XY square-lattice fragment of seven spins with a mode that stretches one bond and shortens another

With Pauli matrices X, Y, Z, and no cut-off on the quanta, whose energy is the unit,
H = h + a†a + gV(a + a†), g = 0.4,
h = 0.5(X₁ + X₂ + X₃ + X₄ + X₅ + X₆ + X₇) + 0.25(X₁X₂ + Y₁Y₂ + X₂X₃ + Y₂Y₃ + X₂X₇ + Y₂Y₇ + X₃X₄ + Y₃Y₄ + X₃X₆ + Y₃Y₆ + X₄X₅ + Y₄Y₅ + X₅X₆ + Y₅Y₆),
V = −X₄X₅ − Y₄Y₅ + X₅X₆ + Y₅Y₆.
Enclose the lowest energy E.

Bounds are rounded outwards (lower ones down, upper ones up). Gaps come from the printed numbers.

h has the lowest level −3.0416. With |A|² = A†A, dropping |a + gV|² leaves h − 0.16V² ≥ −3.881, where
V² = 4 − 2(Z₄Z₅ + X₄X₆ + Y₄Y₆ + Z₅Z₆).
The bound ignores the commutators
C = [h, V] = −i(Y₄Z₅ + Z₄Y₅ − Y₅Z₆ − Z₅Y₆) − 0.5i(X₃Z₄Y₅ − Y₃Z₄X₅ − X₃Y₅Z₆ + Y₃X₅Z₆) + i(X₄Z₅Y₆ − Y₄Z₅X₆),
D = [V, C] = −2(X₄ + X₆) − 4X₅ − X₃X₄ − Y₃Y₄ − X₃X₆ − Y₃Y₆ − 2(X₄X₅ + Y₄Y₅ + X₅X₆ + Y₅Y₆) − 2(X₄Y₅Y₆ − X₄Z₅Z₆ + Y₄Y₅X₆ − Z₄Z₅X₆) + 4Y₄X₅Y₆ + X₃X₄Z₅Z₆ + X₃Z₄Z₅X₆ + Y₃Y₄Z₅Z₆ + Y₃Z₄Z₅Y₆,
C†C = 7 + 2(X₃ + X₄ + X₆) − Z₃Z₅ + 2(X₄X₅ − Y₄Y₆ + X₅X₆) − 5Z₄Z₆ + X₃X₄X₅ + Y₃X₄Y₅ + X₃X₅X₆ + Y₃Y₅X₆ − 2X₃Z₄Z₆ + 4(X₄X₅X₆ + Y₄X₅Y₆) + 2(X₃X₄X₅X₆ + X₃Y₄X₅Y₆ + Y₃X₄Y₅X₆ + Y₃Y₄Y₅Y₆) + Z₃Z₄Z₅Z₆.

Eigenstates have ⟨[H, Va]⟩ = ⟨(C − V)a − gV²⟩ = 0. Adding cg times this and its adjoint turns the square into |a + g(1 − c)V − gcC|², and leaves h − g²[(1 + c²)V² − c(1 − c)D + c²C†C]. Its lowest level, a lower bound on E for any c, is at least −3.870 at c = 0.03, −3.865 at 0.05, −3.860 at 0.1, −3.866 at 0.15 and −3.881 at 0.2 (near the best of eleven values tried, 60 ms in all). For c = 0.1 the operator is
h − 0.1616V² + 0.0144D − 0.0016C†C = −0.6576 + 0.5(X₁ + X₂ + X₇) + 0.4968X₃ + 0.468(X₄ + X₆) + 0.4424X₅ + 0.25(X₁X₂ + Y₁Y₂ + X₂X₃ + Y₂Y₃ + X₂X₇ + Y₂Y₇) + 0.2356(X₃X₄ + Y₃Y₄ + X₃X₆ + Y₃Y₆) + 0.0016Z₃Z₅ + 0.218(X₄X₅ + X₅X₆) + 0.2212(Y₄Y₅ + Y₅Y₆) + 0.3232(Z₄Z₅ + X₄X₆ + Z₅Z₆) + 0.3264Y₄Y₆ + 0.008Z₄Z₆ − 0.0016(X₃X₄X₅ + Y₃X₄Y₅ + X₃X₅X₆ + Y₃Y₅X₆) + 0.0032X₃Z₄Z₆ − 0.0064X₄X₅X₆ − 0.0288(X₄Y₅Y₆ − X₄Z₅Z₆ + Y₄Y₅X₆ − Z₄Z₅X₆) + 0.0512Y₄X₅Y₆ − 0.0032(X₃X₄X₅X₆ + X₃Y₄X₅Y₆ + Y₃X₄Y₅X₆ + Y₃Y₄Y₅Y₆) + 0.0144(X₃X₄Z₅Z₆ + X₃Z₄Z₅X₆ + Y₃Y₄Z₅Z₆ + Y₃Z₄Z₅Y₆) − 0.0016Z₃Z₄Z₅Z₆.

The adiabatic bound works with the coordinate q = (a + a†)/2 instead. The zero-point energy of an oscillator of frequency κ gives a†a ≥ (1 − κ²)q² − (1 − κ)/2, and what is left can be minimized at each q. The lowest level of h + 0.8qV is concave in q, so it lies above its chords, and its slope is at most 2.32 in size. At q = 0, ±0.2, …, ±1.4 it is at least −3.042, −3.185, −3.496, −3.868, −4.267, −4.682, −5.105, −5.535. With κ = 0.2 the worst piece is −2.567 − 2.115q + 0.96q² − 0.4, at q ≈ 1.102, so E ≥ −4.132. A finer and wider grid gives −4.131 at κ = 0.2, and a coherent state at q = 1.05 gives E ≤ −3.683.

Ritz gives −3.415 with 1 quantum, −3.600 with 2, −3.722 with 4 and −3.737290 with 8. From below, E ≥ x if every 128×128 pivot Fₙ = h + n − x − (n + 1)g²VFₙ₊₁⁻¹V is positive, where a completed square shows Fₙ ≥ n/2 for large n. With that and Ritz at 19 quanta, E is in [−3.7373130, −3.7373129] (0.5 s). Relative to the shift from h's level (≈ 0.696) the gaps are 21% (square), 18% (commutator) and 57% (adiabatic).

uncertified means | h | V² | D | C†C
lowest level at c = 0 | −2.90 | 6.14 | 2.70 | 0.61
at c = 0.1 | −2.84 | 6.45 | 1.61 | 0.33
Ritz state, with ⟨a†a⟩ ≈ 0.94 | −2.66 | 6.99 | 3.82 | 5.98

As g varies, with the lower bounds on the left:
g | square | commutator (c) | adiabatic (κ) | E | coherent state
0.1 | −3.084 | −3.078 (0.25) | −3.106 (0.88) | [−3.068, −3.067] | −3.041
0.2 | −3.219 | −3.198 (0.2) | −3.299 (0.6) | [−3.156, −3.155] | −3.041
0.3 | −3.474 | −3.444 (0.15) | −3.632 (0.35) | [−3.352, −3.351] | −3.233
0.4 | −3.881 | −3.860 (0.1) | −4.131 (0.2) | [−3.738, −3.737] | −3.683
0.6 | −5.302 | −5.243 (0.03) | −5.652 (0.1) | [−5.183, −5.182] | −5.173
0.8 | −7.542 | −7.407 (0.03) | −7.854 (0.05) | [−7.369, −7.368] | −7.363